Lowest level of a decomino with free and hard walls

A · B ·
C · D ·
E · F G
H I J ·

In the union of these 10 unit squares, a particle has the energy ∫|∇ψ|² + ∮αψ², so that ∂ψ/∂n + αψ = 0 on the boundary. Here α = ∞ (hard, ψ = 0) along the bottom of HIJ, the left of BDF and the top of B; and α = 0 (free, or Neumann) on every other wall. Bound the lowest eigenvalue λ, in the continuum. How does λ respond to a change of one wall?

Bounds are rounded outwards (lower ones down, upper ones up). Gaps come from the printed bounds.

Along a straight run of squares, the energy per unit probability is at least the lowest level of an interval with the same length and end coefficients.

direction | runs | length | α at the ends | level ≥
along x | A, C, E | 1 | 0, 0 | 0
along x | B, D | 1 | 0, ∞ | 2.4674
along x | FG | 2 | 0, ∞ | 0.6168
along x | HIJ | 3 | 0, 0 | 0
along y | ACEH | 4 | 0, ∞ | 0.1542
along y | BDFJ | 4 | ∞, ∞ | 0.6168
along y | G | 1 | 0, 0 | 0
along y | I | 1 | 0, ∞ | 2.4674

No square's two runs are cheaper than A's, so slicing gives λ ≥ 0.1542.

From above, try a piecewise bilinear ψ with these corner values:

12 12  0  0  ·
11 11  0  0  ·
 8  8  0  0  0
 4  3  0  0  0
 0  0  0  0  ·

Summed over A to J, ∫|∇ψ|² = (6 + 0 + 54 + 0 + 124 + 0 + 0 + 76 + 36 + 0)/6 = 148/3 and ∫ψ² = (4764 + 0 + 3276 + 0 + 1252 + 0 + 0 + 148 + 36 + 0)/36 = 2369/9. So λ ≤ 444/2369 ≤ 0.1875.

Hersch's method gives each shared edge its own number p, and adds p∫ψ² over that edge to the energy on one side and −p∫ψ² on the other, which changes nothing in total. Each square then separates into intervals with these Robin coefficients at their ends (α at walls), and λ is at least the lowest square's level. The table gives each interval's two coefficients and its ground state, with rounded constants and coordinates measured within the square, and adds up the exact levels, each rounded down.

square | x ends: ground state | y ends: ground state | level ≥
A | (0, 0): 1 | (0.184, 0): cos(0.416(1−y)) | 0.1732
B | (∞, 0): sin(πx/2) | (−1.668, ∞): sinh(1.51(1−y)) | 2.4674 − 2.2920 = 0.1754
C | (0, 0): 1 | (0.459, −0.184): cos(0.418y − 0.83) | 0.1743
D | (∞, 0): sin(πx/2) | (−1.521, 1.668): sinh(1.51(1−y) + 1.5) | 2.4674 − 2.2919 = 0.1755
E | (0, 0): 1 | (1.258, −0.459): sin(0.418y + 0.32) | 0.1745
F | (∞, −0.184): sin(1.44x) | (−1.39, 1.521): sinh(1.38(1−y) + 1.5) | 2.0853 − 1.9089 = 0.1764
G | (0.184, 0): cos(0.416(1−x)) | (0, 0): 1 | 0.1732
H | (0, 1.536): cos(0.996x) | (∞, −1.258): sinh(0.903y) | 0.9913 − 0.8152 = 0.1761
I | (−1.536, 2.043): sinh(1.51(1−x) + 0.95) | (∞, 0): sin(πy/2) | −2.2924 + 2.4674 = 0.1750
J | (−2.043, 0): cosh(2.10(1−x)) | (∞, 1.39): sin(2.15y) | −4.4295 + 4.6037 = 0.1742

Hence λ ≥ 0.1732, set by A and G. Subdividing tightens this. Each row below uses the optimal p on its grid for the lower bound, and Rayleigh–Ritz with piecewise biquadratic functions for the upper one. Graded parts grow as 1:3:5:… from both ends.

parts per side | numbers p | functions | lower | upper | gap/upper | time
1 | 9 | 47 | 0.1738 | 0.1796 | 3.2% | 5 ms
2 equal | 58 | 175 | 0.1756 | 0.1785 | 1.6% | 10 ms
4 graded | 276 | 671 | 0.17703 | 0.17789 | 0.48% | 30 ms
8 graded | 1192 | 2623 | 0.17751 | 0.17777 | 0.15% | 80 ms
16 graded | 4944 | 10367 | 0.177661 | 0.177742 | 0.046% | 0.5 s

With a single wall changed, the same two methods give these enclosures of λ, for seven of the twelve walls.

wall | α | lower | upper
top of B | ∞ → 0 | 0.1776 | 0.1778
left of BDF | ∞ → 0 | 0.1771 | 0.1773
bottom of HIJ | ∞ → 0 | 0.0822 | 0.0842
top of A | 0 → ∞ | 0.6987 | 0.6993
left of ACEH | 0 → ∞ | 0.9425 | 0.9449
right of BD | 0 → ∞ | 0.1776 | 0.1778
top of G | 0 → ∞ | 0.1776 | 0.1778